Partition function of an Ising spin glass on a random graph

Spins σ = ±1 on sites a to k have H = −ΣJσσ′ over 21 bonds.
J = 1: ak, ch, cj, de, df, di, eh, fh, hj, hk, ik
J = −1: ae, ag, bc, be, ci, dg, dh, fg, fi, gh
Bound ln Z at kT = 2.

Bounds are rounded outwards (lower ones down, upper ones up), and the gaps between them come from the printed numbers.

As a trial state, keep only the tree ag, ak, bc, be, ch, ci, dg, fg, fh, hj. Correlations multiply along it, with t = tanh(1/2) = 0.4621, so the other bonds' J⟨σσ⟩ are: ae via gfhcb, −t⁶; cj via h, t²; de via gfhcb, t⁶; df via g, t²; dh via gf, −t³; di via gfhc, −t⁵; eh via bc, t³; fi via hc, t³; gh via f, t²; hk via fga, t⁴; ik via chfga, −t⁶. Gibbs–Bogoliubov adds (3t² + t³ + t⁴ − t⁵ − t⁶)/T to 11 ln 2 + 10 ln cosh(1/2), so ln Z ≥ 9.202. Retuning the tree's correlations gives 9.443, with ch moving most, to 0.83.

If a random tree contains each bond with probability ρ, then H is the mean of tree models with couplings J/ρ, and convexity bounds ln Z from above. With the three trees
ag, bc, ci, de, df, eh, fg, fi, hj, ik
ae, ak, be, ch, ci, cj, dg, fg, gh, hk
ae, ak, bc, cj, dh, di, eh, fh, gh, hj
equally likely, ln Z ≤ 11 ln 2 + 6 ln cosh(3/4) + 4 ln cosh(3/2) ≤ 12.596. Over all 35,477 spanning trees, ρ is the effective resistance: it runs from about 0.32 on dh to about 0.65 on bc. The unrounded values give 12.430.

Any n sites can hold Σρ ≤ n − 1, and within that limit the best ρ evens out |J|/ρ. Taking the densest part each time, and then contracting it, gives the bonds among a, d, e, f, g, h, i, k, with Σ|J| = 15 for seven tree bonds; then the rest, with Σ|J| = 6 for three tree bonds. So ln Z ≤ 11 ln 2 + 7 ln cosh(15/14) + 3 ln cosh(1) ≤ 12.351, whatever the signs.

Splitting Z by the relative signs of some spins merges them into one, which feels the sum of their fields. Each line bounds one branch's ln Z with its own best ρ, after any constant ΣJσσ′/T among the merged spins.
d = f: field e − 2g; 1/2 + 10 ln 2 + ln cosh(1) + 8 ln cosh(7/8) ≤ 10.602
d = −f: field e − 2h + 2i; −1/2 + 10 ln 2 + 9 ln cosh(1) ≤ 10.336
d = f = h: field c + 2e − 3g + j + k; 1/2 + 9 ln 2 + ln cosh(3/2) + 3 ln cosh(1) + 4 ln cosh(7/8) ≤ 10.2635
d = f = −h: field −c − g − j − k; 1/2 + 9 ln 2 + 8 ln cosh(3/4) ≤ 8.8045
d = −f = h: field c + 2e − g + 2i + j + k; −3/2 + 9 ln 2 + 8 ln cosh(1) ≤ 8.2086
d = −f = −h: field −c + g + 2i − j − k; 1/2 + 9 ln 2 + 4 ln cosh(1) + 4 ln cosh(3/4) ≤ 9.5066
d = f = h = i: field 2e − 3g + j + 2k; 1/2 + 8 ln 2 + ln cosh(3/2) + 3 ln cosh(7/6) + 3 ln cosh(2/3) ≤ 9.222
d = f = h = −i: field 2c + 2e − 3g + j; 1/2 + 8 ln 2 + ln cosh(3/2) + 5 ln cosh(1) + ln cosh(1/2) ≤ 9.190
d = f = −h = i: field −2c − g − j; 1/2 + 8 ln 2 + 2 ln cosh(1) + 4 ln cosh(5/8) + ln cosh(1/2) ≤ 7.768
d = f = −h = −i: field −g − j − 2k; 1/2 + 8 ln 2 + ln cosh(1) + 2 ln cosh(3/4) + 4 ln cosh(5/8) ≤ 7.731
d = −f = h = i: field 2e − g + j + 2k; −1/2 + 8 ln 2 + 4 ln cosh(1) + 3 ln cosh(2/3) ≤ 7.403
d = −f = h = −i: field 2c + 2e − g + j; −5/2 + 8 ln 2 + 4 ln cosh(1) + 2 ln cosh(3/4) + ln cosh(1/2) ≤ 5.417
d = −f = −h = i: field −2c + g − j; 3/2 + 8 ln 2 + 2 ln cosh(1) + 4 ln cosh(5/8) + ln cosh(1/2) ≤ 8.768
d = −f = −h = −i: field g − j − 2k; −1/2 + 8 ln 2 + ln cosh(1) + 2 ln cosh(3/4) + 4 ln cosh(5/8) ≤ 6.731
The table sums Z over these branches and those of further splits, giving each its own retuned tree for the lower bound. The spins are picked greedily for the upper bound, in an untimed search. Gaps are relative to ln Z − 11 ln 2, which by enumeration is 2.354.
spins merged | ln Z ≥ | ln Z ≤ | gap | time
df | 9.629 | 11.171 | 66% | 0.1 s
dfh | 9.717 | 10.868 | 49% | 0.2 s
dfhi | 9.834 | 10.425 | 25% | 0.2 s
dfhia | 9.886 | 10.125 | 10% | 0.4 s
dfhiab | 9.943 | 10.051 | 4.6% | 0.7 s
dfhiabc | 9.979 | 9.980 | 0.042% | 0.1 s

Of seven rings of 3 bonds, deh, dfh, dfi and dgh are frustrated; of 17 rings of 4 bonds, 9 are frustrated. Enumeration gives the levels −13 (×6), −11 (×18), −9 (×52), −7 (×122), … and ln Z = 9.979. Bethe's choice ρ = 1 gives 10.147, which the bounds already show to be too high. At other temperatures, without branching, ln Z is bounded as follows.
T | tree ≥ | exact | reweighted ≤
8 | 7.70 | 7.79 | 7.97
4 | 8.00 | 8.26 | 8.95
1 | 14.80 | 15.28 | 21.85
1/2 | 27.44 | 27.85 | 42.70